Weighted clusters for a Kitaev–Heisenberg-type model on a planar tiling (4.7²; 7³), K = (−1, −1, −1, −1, −1), J = −0.1

Spins 1/2 with Pauli matrices σ = (X, Y, Z) sit on an infinite planar tiling with the polygons (4.7²; 7³) around its vertices. Its 2D cell has twelve sites (A1 to A4, B1 to B4, C1 to C4), and B3(0,1) is B3 shifted by (0,1) cells. Each cell's 18 bonds form five symmetry classes:
class 1, K₁ = −1: x-bonds A1–B1, A4–B3(0,1); y-bonds A2–B2, A3–B4 (making dimers)
class 2, K₂ = −1: x-bonds B2–C4(1,−1), B4–C2(−1,0); y-bonds B1–C3, B3–C1 (making dimers)
class 3, K₃ = −1: z-bonds A1–C1, A2–C2, A3–C4, A4–C3 (making dimers)
class 4, K₄ = −1: x-bonds A2–C1, A3–C3; y-bonds A1–C2, A4–C4 (making dimers)
class 5, K₅ = −1: z-bonds B1–B2(0,1), B3–B4 (making dimers)
H = Σ K σᵞᵢσᵞⱼ + J Σ σᵢ·σⱼ counts each bond once, with J = −0.1. Here γ is the bond's own axis. Bound the ground-state energy per site, e.

Bounds are rounded outwards (lower ones down, upper ones up). Unless stated otherwise, gaps and percentages come from the printed numbers.

Let k₁, k₂, k₃, k₄, k₅ be the means of ⟨σᵞσᵞ⟩ over each class and c₁, c₂, c₃, c₄, c₅ those of ⟨σ·σ⟩ over each class. Then e = −(1/3)k₁ − (1/3)k₂ − (1/3)k₃ − (1/3)k₄ − (1/6)k₅ − (1/30)c₁ − (1/30)c₂ − (1/30)c₃ − (1/30)c₄ − (1/60)c₅. A symmetry that permutes the bonds' axes permutes X, Y and Z with them, by a rotation that includes time reversal if the permutation is odd. One bond is diagonal in Bell states, with levels 1.3, 0.9, −1.1, −1.1. Term by term, e ≥ −(3/2) × 1.1 = −1.6500.

Any state bounds e from above. These repeat a unit along the given cell vectors, perhaps with commuting or disjoint gates on top, so that interval arithmetic can evaluate them on the infinite lattice.
optimized unit | repeated by | e ≤
twelve unentangled spins | (1,0) (0,1) | −0.65 + 10⁻⁶
twelve spins with 18 commuting gates exp(−iθSᶻSᶻ), one a bond, in local axes | (1,0) (0,1) | −0.8397
two 12-site clusters | (1,0) (0,2) | −0.8404
two 12-site clusters joined by six 4-site gates | (1,0) (0,2) | −0.8597

For Anderson's cluster bound, spread one cell's total couplings, −4 for k₁, −4 for k₂, −4 for k₃, −4 for k₄, −2 for k₅, −0.4 for c₁, −0.4 for c₂, −0.4 for c₃, −0.4 for c₄ and −0.2 for c₅, over the matching terms in a cluster, to make an operator W. Averaged over its symmetry copies, ⟨W⟩ = 12e in the ground state, so e ≥ λ/12 for its lowest eigenvalue λ. The weights can be tuned, and other terms added with weights that cancel over equivalent places, since neither changes that average. These are four of 34 clusters tried with tuned weights, each the best trade-off of bound and simplicity in its size range, except III, picked as a weaker contrast:
I, A1 with its three neighbours and four further sites: A1, C1, C2, B1, A2, B4(1,0), C3, B2(0,1)
II, A1 with its three neighbours and six further sites: A1, C1, C2, B1, A2, B4(1,0), B3, C3, B2(0,1), B2
III, a class-5 bond with its four neighbours and four further sites: B1, B2(0,1), A1, A2(0,1), C3, C4(1,0), A4, A3(1,0), C2, C1(0,1)
IV, A1 with its three neighbours and seven further sites: A1, C1, C2, B1, A2, B4(1,0), B3, C3, B2(0,1), B2, B4

The table has certified lower bounds on e, with the number of free weights in brackets. The gap is from a row's best bound to the best trial state's energy, relative to that energy's magnitude, 0.8597.
cluster | sites | bonds by class | equal weights | tuned weights | added pair terms | gap | seconds
I | 8 | 1+2+2+2+1 | −0.9872 | −0.9523 (6) | −0.9505 (15) | 11% | 0.3
II | 10 | 2+3+2+2+1 | −0.9690 | −0.9346 (10) | −0.9302 (55) | 8.2% | 3
III | 10 | 2+2+2+2+1 | −1.1145 | none free | −1.1136 (3) | 30% | 0.4
IV | 11 | 2+3+2+2+2 | −0.9702 | −0.9325 (12) | −0.9265 (71) | 7.8% | 21
On IV, tuned weights close 34% of the gap from −0.9702 and added pair terms 5.4%. The 8 sites of I beat the 10 of III by 0.1631.

Number the sites of I from 1 to 8. Each row's terms share its weight evenly.
for | terms | equal weight | mean in a ground state of that W | tuned weight
k₁ | 1–4 | −4 | 0.703 | −4
k₂ | 3–6 | −2 | 0.781 | −2.02
k₂ | 4–7 | −2 | 0.471 | −1.98
k₃ | 1–2 | −2 | 0.438 | −1.65
k₃ | 3–5 | −2 | 0.456 | −2.35
k₄ | 1–3 | −2 | 0.353 | −3.52
k₄ | 2–5 | −2 | 0.810 | −0.48
k₅ | 4–8 | −2 | 0.473 | −2
c₁ | 1–4 | −0.4 | 0.825 | −0.4
c₂ | 3–6 | −0.2 | 0.828 | −0.22
c₂ | 4–7 | −0.2 | 0.828 | −0.18
c₃ | 1–2 | −0.2 | 0.828 | −0.32
c₃ | 3–5 | −0.2 | 0.886 | −0.08
c₄ | 1–3 | −0.2 | 0.715 | −0.52
c₄ | 2–5 | −0.2 | 0.787 | 0.12
c₅ | 4–8 | −0.2 | 0.829 | −0.2
Equal weights let k₄ be 0.353 on 1–3 but 0.810 on the equivalent 2–5. Tuning gives these two terms the weights −3.5 and −0.48, and both means become 0.499 in a mixture of the tuned W's lowest states. With these rounded weights, interval Cholesky factorization proves W ≥ −11.4274, so e ≥ −0.9523.

That optimum still tells apart operators that the lattice makes equivalent. Added terms equalize the sets (a) and (b) in turn, each the best of up to four tried, using two of the nine further free weights.
set | added terms | mean just before its turn | weight
(a) | Y₁Y₂ | −0.180 | −0.04
(a) | X₃X₅ | 0.332 | 0.04
(b) | X₄X₈ | −0.199 | −0.02
(b) | Y₄Y₈ | 0.369 | 0.02
The 16 earlier weights are now −4, −2.04, −1.96, −1.69, −2.31, −3.46, −0.54, −2, −0.4, −0.19, −0.21, −0.26, −0.14, −0.54, 0.14, −0.2. With this rounding, W ≥ −11.4115, so e ≥ −0.9510, a gain of 0.0013. With unrounded weights, the two steps bring 58% and 42% of the gain. The table's −0.9505 comes from a separate certificate, with all 15 free weights tuned to seven decimals.

The best lower bound is the table's entry for IV with added pair terms, whose certificate isn't printed. So −0.9265 ≤ e ≤ −0.8597, which is 0.2097 to 0.2765 below the unentangled state's −0.65. Diagonalizing 12 sites with periods (1,0) (0,1) gives an uncertified −0.8988.
uncertified mean | optimum of cluster IV | best trial state | difference × coefficient in e
k₁ | 0.5454 | 0.5342 | 0.0037
k₂ | 0.5190 | 0.5311 | −0.0040
k₃ | 0.5550 | 0.4239 | 0.0437
k₄ | 0.5490 | 0.5540 | −0.0017
k₅ | 0.6211 | 0.4018 | 0.0366
c₁ | 0.6834 | 0.7224 | −0.0013
c₂ | 0.6681 | 0.7124 | −0.0015
c₃ | 0.6422 | 0.7780 | −0.0045
c₄ | 0.6612 | 0.7396 | −0.0026
c₅ | 0.6986 | 0.8008 | −0.0017
The last column adds up to 0.0667, which differs from cluster IV's gap of 0.0668 owing to rounding.

Retuning cluster IV, without added terms, at other values of J gives these bounds, beside some of its uncertified means:
J | e ≥ | c₁ | c₂ | c₃ | c₄ | c₅
−0.7 | −1.6968 | 0.93 | 0.90 | 0.92 | 0.93 | 0.94
−0.5 | −1.4242 | 0.89 | 0.87 | 0.89 | 0.90 | 0.91
−0.3 | −1.1652 | 0.84 | 0.81 | 0.82 | 0.83 | 0.88
0.1 | −0.7663 | 0.33 | 0.33 | 0.46 | 0.37 | 0.43
0.3 | −0.7049 | −0.39 | −0.32 | 0.76 | −0.38 | 0.85
0.7 | −0.9318 | −1.18 | −1.19 | −0.36 | −1.75 | −1.24
Used as a trial state at another J, the original ground state has energy e + ((1/3)c₁ + (1/3)c₂ + (1/3)c₃ + (1/3)c₄ + (1/6)c₅)(J + 0.1), which can't be below that row's bound. Since e ≤ −0.8597, J = 0.1 gives (1/3)c₁ + (1/3)c₂ + (1/3)c₃ + (1/3)c₄ + (1/6)c₅ ≥ (−0.7663 + 0.8597)/0.2 ≥ 0.467 and J = −0.7 gives (1/3)c₁ + (1/3)c₂ + (1/3)c₃ + (1/3)c₄ + (1/6)c₅ ≤ (−1.6968 + 0.8597)/(−0.6) ≤ 1.396.